Closing the energy window by Temple's bound: one C–N π bond and two lone pairs of the molecule C=NSC(C)Cl with its H7–C1–N–S dihedral at 135°

The molecule C₃H₆ClNS (SMILES C=NSC(C)Cl, with its heavy atoms numbered from the left), turned about its C1–N bond so that the dihedral H7–C1–N–S is 135° (from 180°). Bond lengths in Å: C1–N 1.26. We keep 6 electrons in 4 atom-centred combinations of RHF/6-31G orbitals, and freeze the other 58. They are 1 = sp(N), 2 = p(C1), 3 = p(N), 4 = p(S).
H = Σ h_pq E_pq + ½ Σ (pq|rs) (E_pq E_rs − δ_qr E_ps), where E_pq = a†_p↑ a_q↑ + a†_p↓ a_q↓. It is defined by these rounded integrals, in millihartree, with h_pq = h_qp and (pq|rs) = (qp|rs) = (rs|pq). Any others are small, and are set to zero.
h11 = −2748, h22 = −1754, h33 = −2667, h44 = −1877, h12 = 25, h13 = 5, h14 = 45, h23 = 115, h24 = 5, h34 = −87
(11|11) = 748, (11|22) = 317, (11|33) = 635, (11|44) = 263, (22|22) = 609, (22|33) = 350, (22|44) = 190, (33|33) = 738, (33|44) = 278, (44|44) = 482
(12|12) = 2, (13|13) = 67, (14|14) = 1, (23|23) = 6, (34|34) = 2
(11|13) = −2, (11|14) = −3, (11|23) = 18, (11|24) = −3, (11|34) = −3, (22|12) = −1, (22|13) = −5, (22|14) = −1, (22|23) = 10, (22|24) = −4, (33|12) = 1, (33|13) = 8, (33|14) = −4, (33|23) = 18, (33|24) = −3, (33|34) = −4, (44|12) = −2, (44|13) = −8, (44|23) = 1
(12|13) = 5, (13|14) = −1, (13|34) = −3, (14|34) = −1, (23|34) = −1

The aim is a narrow window on the lowest singlet level, proved with a short trial state. The exact low levels and their states were computed first, by diagonalization. No proof relies on them, but they were used to pose the problem, and help to choose where to start. A ket such as |2ud2⟩ is the normalized, spin-adapted configuration with those occupations n1, n2, …, where u and d are single electrons that raise and lower the running spin by ½ (Condon–Shortley phases, creators in orbital order). Numbers are shown rounded, so 0.00 need not be exactly zero, and bounds are rounded outwards. Any number whose inputs aren't all shown comes from unrounded values, and a list of the lowest or largest may stop within a tie.

Setting up
E₁ ≤ E₂ ≤ … are the levels of H on the 10 singlet configurations of 6 electrons.
Measure energies from ⟨2ud2|H|2ud2⟩ = −8266. The mean field of |2ud2⟩, F_pq = h_pq + Σ_r n_r [(pq|rr) − ½(pr|rq)], has F11 = −557.5, F22 = −90.5, F33 = −194, F44 = −403, F12 = 21.5, F13 = −13, F14 = 38.5, F23 = 162 and F34 = −94, with the rest at most 5.5 in size.
The lowest diagonal energies:
  |2ud2⟩ at 0
  ⟨ud22|H|ud22⟩ = F33 − F11 + ½(33|33) − (11|33) + 1.5(12|12) + ½(13|13) − 1.5(23|23) = −194 + 557.5 + ½·738 − 635 + 1.5·2 + ½·67 − 1.5·6 = 125 (sp(N) → p(N))
  ⟨2022|H|2022⟩ = F33 − F22 + ½(22|22) + ½(33|33) − (22|33) − (23|23) = −194 + 90.5 + ½·609 + ½·738 − 350 − 6 = 214 (p(C1) → p(N))
  ⟨2u2d|H|2u2d⟩ = F33 − F44 + ½(33|33) − (33|44) − 1.5(23|23) + ½(34|34) = −194 + 403 + ½·738 − 278 − 1.5·6 + ½·2 = 292 (p(S) → p(N))

A trial state for E₁
Let ψ be the normalized lowest state in a trial space of selected configurations, with the mean μ (an upper bound), the residual r = (H − μ)ψ and the variance σ² = |r|². Select |2ud2⟩. Then μ = 0.0 and σ² = 115000. If the first level is E and the second is at least β > μ, then ⟨(H − E)(H − β)⟩ ≥ 0 gives Temple's bound E ≥ μ − σ²/(β − μ), whose last term is the loss.

A lower bound on E₂
Gershgorin's theorem, with positive weights w, comes from a square (w_g c_f ± w_f c_g)² in the amplitudes of each two coupled configurations. Outside a chosen model space, it puts H above the diagonal matrix G_f = H_ff − R_f/w_f, with R_f = Σ |H_fg| w_g over the others outside. If the model space has m configurations, then by min-max level m + 1 is at least the lowest row G_f.
Take |2ud2⟩ as the model space. Equal weights give:
  |ud22⟩: 125 − (153 to |u2d2⟩ + 36 to |2u2d⟩ + 33 to |2022⟩ + 38 to 2 others) = −135
  |2022⟩: 214 − (32.5 to |ud22⟩ + 8.5 to |2u2d⟩ + 6 to |2202⟩ + 2 to |0222⟩) = 165
  |2u2d⟩: 292 − (175 to |22ud⟩ + 36 to |ud22⟩ + 24 to |u22d⟩ + 24 to 3 others) = 33
  |22ud⟩: 421 − (175 to |2u2d⟩ + 136 to |2220⟩ + 130 to |2202⟩ + 48 to 3 others) = −68
The other five rows are at least 179. So E₂ ≥ −135. With β = −135, which isn't above μ, there's no bound yet.

The gap or the state?
To second order, μ can fall to 0 − 278 = −278, against β = −135, which is at least 10 higher. So work on the state.

Improving the trial state for E₁
Adding a configuration f, with residual r and Δ = H_ff − μ, should lower μ by the second-order gain √(Δ²/4 + r²) − Δ/2 ≈ r²/Δ. Each addition cancels its share of σ², but brings new residuals.
Candidates to add:
  |2202⟩ (p(N) → p(C1)): r = 223, Δ = 421, gain 96, share 43%
  |2u2d⟩: r = 96, Δ = 292, gain 29, share 8%
  |2022⟩: r = 235, Δ = 214, gain 151, share 48%
Add |2022⟩, the best one of these for the window. Then μ = −151.0 and σ² = 41900. With β = −135, E₁ ≥ −150.99 − 41900/16.0 = −2770. Instead, |2202⟩ gives μ = −96.5, σ² = 57600, no bound; |2u2d⟩ gives μ = −28.7, σ² = 101000, no bound.

The gap or the state?
Within the four lowest configurations, H's second eigenvalue shows that E₂ ≤ 112, so no β can be higher. Raising β to 112 would cut the loss by 1 − 16/263 = 94%, whereas two more configurations would cancel 99% of σ². So work on the state.

Improving the trial state for E₁
Candidates to add:
  |2202⟩: r = 0.841·223.45 − 0.54·6 = 184.7, Δ = 572, gain 54, share 81%
  |2u2d⟩: r = 0.84·96 + 0.54·8.5 = 85, Δ = 443, gain 16, share 17%
Add |2202⟩, the best one of these for the window. Then μ = −207.7 and σ² = 9730. So E₁ ≥ −207.7 − 9730/72.7 = −342. Instead, |2u2d⟩ gives μ = −167.0, σ² = 35300, E₁ ≥ −1280.

The gap or the state?
Raising β to 112 would cut the loss by 1 − 73/320 = 77%, whereas three more configurations would cancel 99% of σ². So work on the state.

Improving the trial state for E₁
Candidates to add:
  |22ud⟩ (p(S) → p(C1)): r = 0.29·130 + 0.84·6 = 43, Δ = 629, gain 2.9, share 19%
  |2u2d⟩: r = 0.837·96 + 0.46·8.5 − 0.29·1.4 = 83.9, Δ = 500, gain 14, share 72%
  |0222⟩: r = −0.293·67 − 0.84·7.1 − 0.46·2 = −26.5, Δ = 963, gain 0.73, share 7%
Add |22ud⟩ and |2u2d⟩, the best two of these for the window. Then μ = −230.1 and σ² = 1090. So E₁ ≥ −230.08 − 1090/95.1 = −241.6.

The gap or the state?
Raising β to 112 would cut the loss by 1 − 95/342 = 72%, whereas five more configurations would cancel 100% of σ². So work on the state.

Improving the trial state for E₁
Candidates to add:
  |2220⟩ (p(S)² → p(C1) p(N)): r = 0.12056·135.76 + 0.197·14.14 − 0.30·2 = 18.55, Δ = 1311, gain 0.26, share 32%
  |0222⟩ (sp(N)² → p(C1) p(N)): r = −0.30·67 − 0.82·7.1 − 0.43·2 − 0.12·1.4 = −27, Δ = 985, gain 0.74, share 67%
Add |0222⟩, the best one of these for the window. Then μ = −230.82 and σ² = 376. So E₁ ≥ −230.8248 − 376.4/95.8 = −234.76. Instead, |2220⟩ gives μ = −230.35, σ² = 740, E₁ ≥ −238.12.

Result
So E₁ lies in [−234.76, −230.82], a window of 3.94. Diagonalization gives E₁ = −231.1284 and E₂ = 52 (computed). So μ is 0.304 too high, as if all of the residual lay 376/0.304 = 1200 above it, whereas Temple's bound has to put it at β − μ = 96.
Temple's loss with each β, for the states with σ² = 41900 and 376:
  equal weights, β = −135: 2600 and 3.9
  the exact E₂, β = 52: 210 and 1.3

A second case: one C–N π bond and two lone pairs of the molecule C=NSC(C)Cl with its H7–C1–N–S dihedral at 180°

The molecule C₃H₆ClNS (SMILES C=NSC(C)Cl, with its heavy atoms numbered from the left), with its H7–C1–N–S dihedral at 180°. Bond lengths in Å: C1–N 1.26. We keep 6 electrons in 4 localized RHF/6-31G orbitals, and freeze the other 58. Filled in the mean field: 1 = sp(N), 2 = π(C1–N), 3 = p(S). Empty: 4 = π*(C1–N).
Now H has these integrals:
h11 = −2767, h22 = −2384, h33 = −1893, h44 = −2017, h12 = −1, h13 = −5, h14 = 1, h23 = −146, h24 = 424, h34 = 82
(11|11) = 754, (11|22) = 478, (11|33) = 267, (11|44) = 472, (22|22) = 500, (22|33) = 245, (22|44) = 499, (33|33) = 464, (33|44) = 247, (44|44) = 523
(12|12) = 36, (13|13) = 1, (14|14) = 38, (23|23) = 6, (24|24) = 156, (34|34) = 18
(11|23) = 28, (11|24) = −163, (11|34) = −34, (22|23) = 8, (22|24) = −47, (22|34) = −45, (33|23) = 10, (33|24) = −43, (33|34) = 43, (44|23) = 2, (44|24) = −22, (44|34) = −48
(12|13) = 5, (12|14) = −36, (13|14) = −6, (23|24) = −28, (23|34) = 1, (24|34) = −7

The aim is a narrow window on the lowest singlet level, proved with a short trial state. Again the exact levels and states were used to pose the problem, and help to choose where to start.

Setting up
E₁ ≤ E₂ ≤ … are the levels of H on the 10 singlet configurations of 6 electrons.
Measure energies from ⟨2220|H|2220⟩ = 2h11 + 2h22 + 2h33 + (11|11) + (22|22) + (33|33) + 4(11|22) + 4(11|33) + 4(22|33) − 2(12|12) − 2(13|13) − 2(23|23) = −2·2767 − 2·2384 − 2·1893 + 754 + 500 + 464 + 4·478 + 4·267 + 4·245 − 2·36 − 2 − 2·6 = −8496. The mean field of |2220⟩ has F11 = −560, F22 = −480, F33 = −412, F44 = 207 and F23 = −77, with the rest at most 5 in size.
The lowest diagonal energies:
  |2220⟩ at 0
  ⟨u22d|H|u22d⟩ = F44 − F11 − (11|44) + 2(14|14) = 207 + 560 − 472 + 2·38 = 371 (sp(N) → π*)
  ⟨22ud|H|22ud⟩ = F44 − F33 − (33|44) + 2(34|34) = 207 + 412 − 247 + 2·18 = 408 (p(S) → π*)
  |2u2d⟩ at 500

A trial state for E₁
A trial state ψ has a mean μ, which is an upper bound, a residual r = (H − μ)ψ and a variance σ² = |r|²/|ψ|². Start from ψ = |2220⟩, with μ = 0. Its couplings include:
  ⟨2202|H|2220⟩ = (34|34) = 18 (p(S)² → π*²)
  ⟨2ud2|H|2220⟩ = −√2 (24|34) = √2·7 = 9.9 (π p(S) → π*²)
  ⟨2022|H|2220⟩ = (24|24) = 156 (π² → π*²)
  ⟨0222|H|2220⟩ = (14|14) = 38 (sp(N)² → π*²)
So σ² = 156² + 38² + 18² + 9.9² + … = 26200.

A lower bound on E₂
Take |2220⟩ as the model space. Equal weights give:
  |u22d⟩: 371 − (177 to |ud22⟩ + 7 to |u2d2⟩ + 5 to |22ud⟩ + 2.4 to 2 others) = 180
  |22ud⟩: 408 − (127.3 to |2202⟩ + 61 to |2u2d⟩ + 39.6 to |2022⟩ + 34.5 to 4 others) = 145.6
  |2u2d⟩: 500 − (61 to |22ud⟩ + 51 to |0222⟩ + 35.4 to |2022⟩ + 29.4 to 4 others) = 323
The other six rows are at least 458. So E₂ ≥ 145. With β = 145, E₁ ≥ 0.0 − 26200/145 = −181.

The gap or the state?
Within the seven lowest configurations, H's second eigenvalue shows that E₂ ≤ 301, so no β can be higher. Raising β to 301 would cut the loss by 1 − 145/301 = 52%, whereas one more configuration would cancel 93% of σ². So work on the state.

Improving the trial state for E₁
A configuration f with residual r is added to ψ with the amplitude that minimizes μ, about −r/Δ with Δ = H_ff − μ, for a gain of about r²/Δ/|ψ|² at second order.
Candidates to add:
  |2022⟩: r = 156, Δ = 713, amplitude −0.21, gain 33, share 93%
  |0222⟩: r = 38, Δ = 999, amplitude −0.038, gain 1.4, share 6%
Add |2022⟩, the best one of these for the window. Then μ = (−2·0.21·156 + 0.21²·713)/1.044 = −32.6 and σ² = 2230. So E₁ ≥ −32.6 − 2230/178 = −45.2. Instead, |0222⟩ gives μ = −1.4, σ² = 24310, E₁ ≥ −167.5.

The gap or the state?
Raising β to 301 would cut the loss by 1 − 178/334 = 47%, whereas two more configurations would cancel 83% of σ². So work on the state.

Improving the trial state for E₁
Candidates to add:
  |2202⟩: r = 18 − 0.21·6 = 17, Δ = 1306, amplitude −0.013, gain 0.21, share 12%
  |2u2d⟩: r = −0.21·35.4 = −7.4, Δ = 533, amplitude 0.014, gain 0.099, share 2%
  |2ud2⟩: r = 0.21·105 + 9.9 = 32, Δ = 795, amplitude −0.04, gain 1.2, share 44%
  |0222⟩: r = 38 − 0.21·36 = 30.4, Δ = 1032, amplitude −0.029, gain 0.86, share 40%
Add |2ud2⟩ and |0222⟩, the best two of these for the window. Then |ψ|² = 1.047, μ = −34.73 and σ² = 526. So E₁ ≥ −34.733 − 526/179.7 = −37.67.

The gap or the state?
Raising β to 301 would cut the loss by 1 − 180/336 = 46%, whereas four more configurations would cancel 99.5% of σ². So work on the state.

Improving the trial state for E₁
Candidates to add:
  |22ud⟩: r = −0.21·39.6 + 1.41 + 0.04·20 − 0.029·8.5 = −6.35, Δ = 443, amplitude 0.014, gain 0.087, share 7%
  |2202⟩: r = 18 + 0.04·107 − 0.21·6 − 0.029 = 21, Δ = 1308, amplitude −0.016, gain 0.32, share 80%
  |2u2d⟩ (π → π*): r = −0.21·35.4 − 0.029·51 + 0.04·26 = −7.9, Δ = 535, amplitude 0.015, gain 0.11, share 11%
Add |2202⟩, the best one of these for the window. Then |ψ|² = 1.047, μ = −35.06 and σ² = 86.3. So E₁ ≥ −35.055 − 86.3/180 = −35.54. Instead, |22ud⟩ gives μ = −34.82, σ² = 409.9, E₁ ≥ −37.10; |2u2d⟩ gives μ = −34.843, σ² = 460, E₁ ≥ −37.41.

The gap or the state?
Raising β to 301 would cut the loss by 1 − 180/336 = 46%, whereas five more configurations would cancel 99% of σ². So work on the state.

Improving the trial state for E₁
Candidates to add:
  |22ud⟩: r = −0.21·40 + 0.016·127 + 1.4 + 0.04·20 + … = −4.31, Δ = 443, amplitude 0.0097, gain 0.040, share 21%
  |2u2d⟩: r = −0.21·35.36 − 0.029·51 + 0.04·26 + 0.016·1.4 = −7.84, Δ = 535, amplitude 0.015, gain 0.11, share 68%
  |2022⟩ again: r = −0.21·748 + 156 + 0.04·105 − 0.029·36 + … = 2.0, Δ = 748, amplitude −0.0026, gain 0.0049, share 4%
Add |2u2d⟩, the best one of these for the window. Then |ψ|² = 1.047, μ = −35.165 and σ² = 23.4. So E₁ ≥ −35.1649 − 23.45/180 = −35.296. Instead, |22ud⟩ gives μ = −35.095, σ² = 62.4, E₁ ≥ −35.442; |2022⟩ gives μ = −35.060, σ² = 85.5, E₁ ≥ −35.535.

Result
The trial state is now ψ = |2220⟩ − 0.21|2022⟩ − 0.04|2ud2⟩ − 0.029|0222⟩ − 0.016|2202⟩ + 0.015|2u2d⟩. So E₁ lies in [−35.296, −35.164], a window of 0.132. Diagonalization gives E₁ = −35.2116 and E₂ = 296 (computed). So μ is 0.047 too high, as if all of the residual lay 23.4/0.047 = 500 above it, whereas Temple's bound has to put it at β − μ = 180.
Temple's loss with each β, for the states with σ² = 2230 and 23.4:
  equal weights, β = 145: 13 and 0.13
  the exact E₂, β = 296: 6.8 and 0.071